Stability against breakup of charges (+3, +2, −2, −2) of masses (3, 2, 1, 1) in a plane

Four point charges move in a continuous plane, with H = Σ pᵢ²/2mᵢ + Σᵢ<ⱼ qᵢqⱼ/rᵢⱼ and ħ = 1. Particles 1 to 4 have charges +3, +2, −2, −2 and masses 3, 2, 1, 1. E is the bottom of the spectrum, at zero total momentum, with identical particles symmetric in space. Labels such as 13 name groups of particles. Is there a bound state, and by how much?

All bounds are rounded outwards (lower ones down, upper ones up), with T and the required −V rounded up. Percentages come from the printed numbers and, except the first trial function's, are rounded down.

By the HVZ theorem the continuum starts at the lowest breakup into two fragments. A trial energy proves binding only against lower bounds on those. A fragment with no attraction counts as 0, and a pair with attraction −g/r and ν = 1/mᵢ + 1/mⱼ has −2g²/ν. Triples are bounded below by a verified local energy (Barta) or by their pairs. Upper bounds come from Gaussians or from their own breakups. Rounded outwards:
13, 14: g = 6, ν = 4/3, energy −54
23, 24: g = 4, ν = 1.5, energy [−21.334, −21.333]
123, 124: [−54.093, −54.000], not shown to be below its pair 13
134: [−72.815, −72.494], at least 34% below its pair 13
234: [−23.938, −23.778], at least 11% below its pair 23

The breakups, up to symmetry, are:
fragments | their charges | energy
13 + 24 | +1, 0 | [−75.334, −75.333]
134 + 2 | −1, +2 | [−72.815, −72.494]
123 + 4 | +3, −2 | [−54.093, −54.000]
234 + 1 | −2, +3 | [−23.938, −23.778]
12 + 34 | +5, −4 | 0
The lowest is 13 + 24.

A first trial function is exp(−Σ aᵢⱼrᵢⱼ²), with a₁₃ = a₁₄ = 18, a₂₃ = a₂₄ = 2.2 and the rest zero. Its kinetic energy is Σaν ≈ (2 × 18 × 4/3 + 2 × 2.2 × 1.5) ≈ 54.6. Each ⟨1/r⟩ is √(2π/Ω), where Ω is the pair's resistance in a network of conductances aᵢⱼ: Ω₁₂ = 0.2551, Ω₁₃ = Ω₁₄ = 0.05253, Ω₂₃ = Ω₂₄ = 0.2520, Ω₃₄ = 0.09901. The potential energy is 6 × 4.963 − 12 × 10.94 − 8 × 4.993 + 4 × 7.966 ≈ −109.6. The total, about −55.0, is 27% short of −75.334.

Sums of such Gaussians, symmetrized and with every aᵢⱼ locally optimized as a random search adds terms, under a growing cap on their widths, give in ball arithmetic the upper bounds U. Margins are relative, and rounded down.
Gaussians | U | margin below −75.334 | seconds
1 | −64.6 | −14.3% | 0.02
3 | −77.3 | 2.60% | 0.06
8 | −83.4 | 10.7% | 0.2
20 | −85.363 | 13.3% | 0.7
60 | −85.690 | 13.7% | 2.0
200 | −85.719 | 13.7% | 9.5

U first passes −75.334 with three Gaussians. The system is bound, by at least 10.3. A separate splitting of H into triples gives E ≥ −96.84, so the binding energy is at most 21.6.

In the last trial state (⟨1/r⟩ is rounded so as to raise the energy, and ⟨r⟩ is uncertified):
pairs | qᵢqⱼ | ⟨1/r⟩ | ⟨r⟩ | ⟨r⟩ of the pair alone
12 | +6 | 5.4992 | 0.259 | –
13, 14 | −6 | 14.076 | 0.155 | 0.111
23, 24 | −4 | 8.0296 | 0.236 | 0.188
34 | +4 | 7.1813 | 0.227 | –
Its potential energy is thus V ≤ −171.42, and its kinetic energy is found to be T ≤ 51.962/m₁ + 14.421/m₂ + 30.595/m₃ + 30.595/m₄. For other masses the same state, best dilated, gives E ≤ −V²/(4T). That proves binding if it's below each breakup whose fragments don't have opposite charges, since a 1/r tail binds any that do. For example:
change | T | E ≤ | those breakups ≥ | verdict
m₁ × 0.8 | 90.052 | −81.57 | −72.16 (13 + 24) | bound
m₁ × 1.25 | 82.258 | −89.30 | −78.18 (13 + 24) | bound
m₂ × 0.8 | 87.524 | −83.93 | −73.70 (13 + 24) | bound
m₂ × 1.25 | 84.280 | −87.16 | −76.86 (13 + 24) | bound
m₃ × 0.8 | 93.370 | −78.67 | −72.29 (14 + 23) | bound
m₃ × 1.25 | 79.603 | −92.28 | −84.87 (13 + 24) | bound
m₃ and m₄ × 0.8 | 101.02 | −72.72 | −63.76 (13 + 24) | bound
m₃ and m₄ × 1.25 | 73.484 | −99.97 | −88.15 (13 + 24) | bound
At the original masses it's enough that −V ≥ 160.73 > √(4 × 85.722 × 75.334). The repulsions add up to at most 61.73 and can only raise thresholds, so they could all be 17% stronger.